Density-matrix bounds for hydrazoic acid (HNNN) as the N1–H bond stretches, (6e, 6o)

The model geometry is planar Cs, with these bond lengths in Å: N1–N2 1.23; N2–N3 1.13; N1–H 0.99. Angles: N1–N2–N3 180°, H–N1–N2 116°. From there N1–H is set to r = 0.8, 0.99, 1.2, 1.4, 1.7, 2 and 2.5 Å, the pieces moving rigidly. At each point H is the Coulomb Hamiltonian of 6 electrons in the 6 natural orbitals of a ¹A′ CASSCF/STO-3G solution, with 8 inner orbitals (7 a′, 1 a″) kept full. This finite model is defined by its integrals in double precision, and its lower bounds say nothing about the continuum.

Orbitals at 0.99 Å (Cs labels; main atomic weights):
1 (a′): σ(N1–H); N1 2p 44%, H 1s 35%
2 (a′): mixed; N3 2p 47%, N2 2p 33%
3 (a″): mixed π; N3 2p 57%, N1 2p 36%
4 (a″): π*(N–N); N3 2p 38%, N2 2p 37%
5 (a′): in-plane π*(N2–N3); N3 2p 52%, N2 2p 39%
6 (a′): σ*(N1–H); H 1s 56%, N1 2p 28%

E(r) is H's lowest singlet eigenvalue, in millihartree (mEh) from −161.641 hartree. The correlation energy will mean its depth below the restricted Hartree–Fock solution of H that is reached from Φ, the closed-shell determinant of these orbitals with most weight in that state. How do the lower bounds hold up along this path, and do MP2 or coupled cluster fall below them?

Energy bounds are rounded outwards (lower ones down, upper ones up), and MP2, CCSD and CCSD(T) energies towards E. The bounds' gaps, and the percentages that follow, come from the printed numbers.

⟨H⟩ is linear in the one- and two-electron density matrices (the moments), so its minimum under conditions that every state obeys is a lower bound, here certified in interval arithmetic. The minimizing moments are called the optimum. With annihilators a, occupations n = a†a and their total N, ⟨B†B⟩ ≥ 0 for any linear combination B of monomials aa (D), a†a† (Q) or a†a (G). For aaa (T1) or a†aa (T2), the three-electron terms cancel in ⟨B†B + BB†⟩ ≥ 0. The moments are spin-invariant, and obey the sum rules ⟨X(N − 6)⟩ = ⟨XS_z⟩ = 0 for X = 1 or a†a.

Full CI gives the trial state Ψ (¹A′), which is numerically exact, so the gaps below are the lower bounds' own slack.
r | natural occupations | weight of Φ | correlation energy | E ≤
0.8 Å | 1.99 1.91 1.90 0.10 0.09 0.01 | 0.91 | 115 | −28.794
0.99 Å | 1.98 1.91 1.90 0.10 0.09 0.02 | 0.90 | 121 | −122.969
1.2 Å | 1.97 1.91 1.89 0.11 0.09 0.04 | 0.89 | 131 | −117.979
1.4 Å | 1.95 1.89 1.87 0.12 0.11 0.06 | 0.86 | 146 | −83.774
1.7 Å | 1.94 1.88 1.71 0.28 0.12 0.07 | 0.78 | 185 | −37.263
2 Å | 1.94 1.88 1.47 0.52 0.12 0.07 | 0.67 | 235 | −13.83
2.5 Å | 1.93 1.88 1.19 0.80 0.12 0.08 | 0.53 | 305 | −2.84

Lower bounds, with each gap as a share of the correlation energy:
r | DQ | DQG | DQG+T1 | DQG+T1+T2
0.8 Å | −372 (298%) | −36.97 (7.1%) | −32.33 (3.1%) | −30.116 (1.1%)
0.99 Å | −499 (311%) | −133.26 (8.5%) | −126.92 (3.3%) | −124.306 (1.1%)
1.2 Å | −625 (387%) | −131.28 (10%) | −122.54 (3.5%) | −119.379 (1.1%)
1.4 Å | −769 (469%) | −100.24 (11%) | −89.15 (3.7%) | −85.321 (1.1%)
1.7 Å | −867 (449%) | −58.0 (11%) | −43.68 (3.5%) | −39.124 (1.0%)
2 Å | −891 (373%) | −36.9 (9.8%) | −20.69 (2.9%) | −15.95 (0.90%)
2.5 Å | −886 (290%) | −28.1 (8.3%) | −9.64 (2.2%) | −5.07 (0.73%)
mean seconds | 0.09 | 0.2 | 0.3 | 1.0

Next is the DQG optimum, uncertified. An eigenvalue is the least value of a condition's mean square over B with coefficients of norm 1 (– if above −10⁻⁵). At 2.5 Å another singlet is so close that the optimum may resemble a mixture of states.
r | DQG gap | largest difference from Ψ's occupations | T1 eigenvalue | T2 eigenvalue | gap closed by T1
0.8 Å | 8.176 | 0.012 | −0.0077 | −0.012 | 57%
0.99 Å | 10.291 | 0.014 | −0.012 | −0.018 | 62%
1.2 Å | 13.301 | 0.017 | −0.018 | −0.025 | 66%
1.4 Å | 16.466 | 0.021 | −0.023 | −0.031 | 67%
1.7 Å | 20.737 | 0.033 | −0.029 | −0.039 | 69%
2 Å | 23.07 | 0.057 | −0.033 | −0.044 | 70%
2.5 Å | 25.26 | 0.12 | −0.035 | −0.048 | 73%

At 0.99 Å, Ψ has the leading weights |222000⟩ 0.902, |220200⟩ 0.032, |211110⟩ 0.026 (digits are occupations of that point's natural orbitals, in order). The DQG optimum violates T2, for example on orbitals 2 [mixed], 3 [mixed π] and 4 [π*(N–N)]. Take B₁ = a†₂↓a₄↓a₃↑ and B₂ = a†₂↑a₄↑a₃↑ (braces are anticommutators).
rounded mean of | Ψ | DQG
{B₁†, B₁} = (1−n₂↓)n₃↑n₄↓ + n₂↓(1−n₃↑)(1−n₄↓) = n₂↓ − n₂↓n₃↑ − n₂↓n₄↓ + n₃↑n₄↓ | 0.008 | 0.004
{B₂†, B₂} = (1−n₂↑)n₃↑n₄↑ + n₂↑(1−n₃↑)(1−n₄↑) | 0.004 | 0.002
{B₁†, B₂} = −[n₃↑ + (1−n₃↑)]a†₂↑a†₄↓a₄↑a₂↓ = −a†₂↑a†₄↓a₄↑a₂↓ | −0.004 | −0.008
In the last column the cross term's size exceeds the Cauchy–Schwarz limit √(0.004×0.002) = 0.003. For B = B₁ + B₂, ⟨B†B + BB†⟩ = 0.004 + 0.002 − 2×0.008 = −0.010, against 0.004 in Ψ. Alone, this 2×2 block gives E ≥ −133.04, closing 2.1% of the gap.

That optimum also violates T1, for example on orbitals 2 [mixed], 4 [π*(N–N)] and 5 [in-plane π*(N2–N3)]. Take B₁ = a₅↑a₄↑a₂↓ and B₂ = a₅↑a₄↓a₂↑.
rounded mean of | Ψ | DQG
{B₁†, B₁} = n₂↓n₄↑n₅↑ + (1−n₂↓)(1−n₄↑)(1−n₅↑) = 1 − n₂↓ − n₄↑ − n₅↑ + n₂↓n₄↑ + n₂↓n₅↑ + n₄↑n₅↑ | 0.008 | 0.004
{B₂†, B₂} = n₂↑n₄↓n₅↑ + (1−n₂↑)(1−n₄↓)(1−n₅↑) | 0.004 | 0.002
{B₁†, B₂} = [n₅↑ + (1−n₅↑)]a†₂↓a†₄↑a₄↓a₂↑ = a†₂↓a†₄↑a₄↓a₂↑ | 0.004 | 0.008
In the last column the cross term's size exceeds the Cauchy–Schwarz limit √(0.004×0.002) = 0.003. For B = B₁ − B₂, ⟨B†B + BB†⟩ = 0.004 + 0.002 − 2×0.008 = −0.010, against 0.004 in Ψ. Alone, this 2×2 block gives E ≥ −133.11, closing 1.5% of the gap.

At 2.5 Å, where the DQG gap is largest in mEh, Ψ has the leading weights |222000⟩ 0.534, |220200⟩ 0.354, |202020⟩ 0.024. The DQG optimum violates T2, for example on orbitals 2 [nonbonding π], 3 [σ(N1–H)], 4 [σ*(N1–H)] and 5 [π*(N–N)]. Take B₁ = a†₃↓a₅↑a₂↑ and B₂ = a†₄↓a₅↑a₂↑.
rounded mean of | Ψ | DQG
{B₁†, B₁} = n₂↑(1−n₃↓)n₅↑ + (1−n₂↑)n₃↓(1−n₅↑) = n₃↓ − n₂↑n₃↓ + n₂↑n₅↑ − n₃↓n₅↑ | 0.001 | 0.012
{B₂†, B₂} = n₂↑(1−n₄↓)n₅↑ + (1−n₂↑)n₄↓(1−n₅↑) | 0.001 | 0.009
{B₁†, B₂} = −[n₂↑n₅↑ − (1−n₂↑)(1−n₅↑)]a†₄↓a₃↓ = (1 − n₂↑ − n₅↑)a†₄↓a₃↓ | 0.001 | 0.027
In the last column the cross term's size exceeds the Cauchy–Schwarz limit √(0.012×0.009) = 0.010. For B = B₁ − B₂, ⟨B†B + BB†⟩ = 0.012 + 0.009 − 2×0.027 = −0.033, against 0.000 in Ψ. Alone, this 2×2 block gives E ≥ −25.0, closing 12% of the gap.

That optimum also violates T1, for example on orbitals 2 [nonbonding π] and 5 [π*(N–N)]. For B = a₅↑a₂↓a₂↑, {B†, B} = n₂↑n₂↓n₅↑ + (1−n₂↑)(1−n₂↓)(1−n₅↑) = 1 − n₂↑ − n₂↓ − n₅↑ + n₂↑n₂↓ + n₂↑n₅↑ + n₂↓n₅↑ has the rounded mean 0.000 in Ψ, but −0.015 in that optimum. Alone, this inequality gives E ≥ −27.1, closing 4.0% of the gap.

MP2, CCSD (iterated from the CISD amplitudes) and CCSD(T) are floating-point values for the same H, on the restricted Hartree–Fock solution that Φ relaxes to. A value below a lower bound is marked with the first rung that shows it. A ? means that the printed bounds do not decide. Unmarked values lie above E.
r | HOMO–LUMO gap (hartree) | MP2 | CCSD | CCSD(T)
0.8 Å | 0.63 | −13.2 | −26.3 | −27.07
0.99 Å | 0.60 | −104.6 | −120.2 | −121.24
1.2 Å | 0.57 | −94.8 | −114.8 | −116.16
1.4 Å | 0.53 | −53.1 | −79.6 | −81.78
1.7 Å | 0.44 | 12.0 | −30.4 | −35.30
2 Å | 0.35 | 56.8 | −3.5 | −13.91 ?
2.5 Å | 0.23 | 79.7 | 11.1 | −10.6 < DQG+T1
CCSD(T) is below this H's exact energy at 2.5 Å, by at least −5.07 − (−10.6) = 5.53 mEh (1.8% of the correlation energy).

One point's lower bound and another's upper bound enclose E(2.5 Å) − E(0.99 Å), which the trial energies put at 120.129.
conditions | at least | at most | width over that
DQG | −28.1 − (−122.969) = 94.869 | −2.84 − (−133.26) = 130.42 | 30%
DQG+T1 | −9.64 − (−122.969) = 113.329 | −2.84 − (−126.92) = 124.08 | 8.9%
DQG+T1+T2 | −5.07 − (−122.969) = 117.899 | −2.84 − (−124.306) = 121.466 | 3.0%
DQG+T1 proves that 0.99 Å is the lowest of these points in this orbital space, whereas DQG cannot rule out 1.2 Å.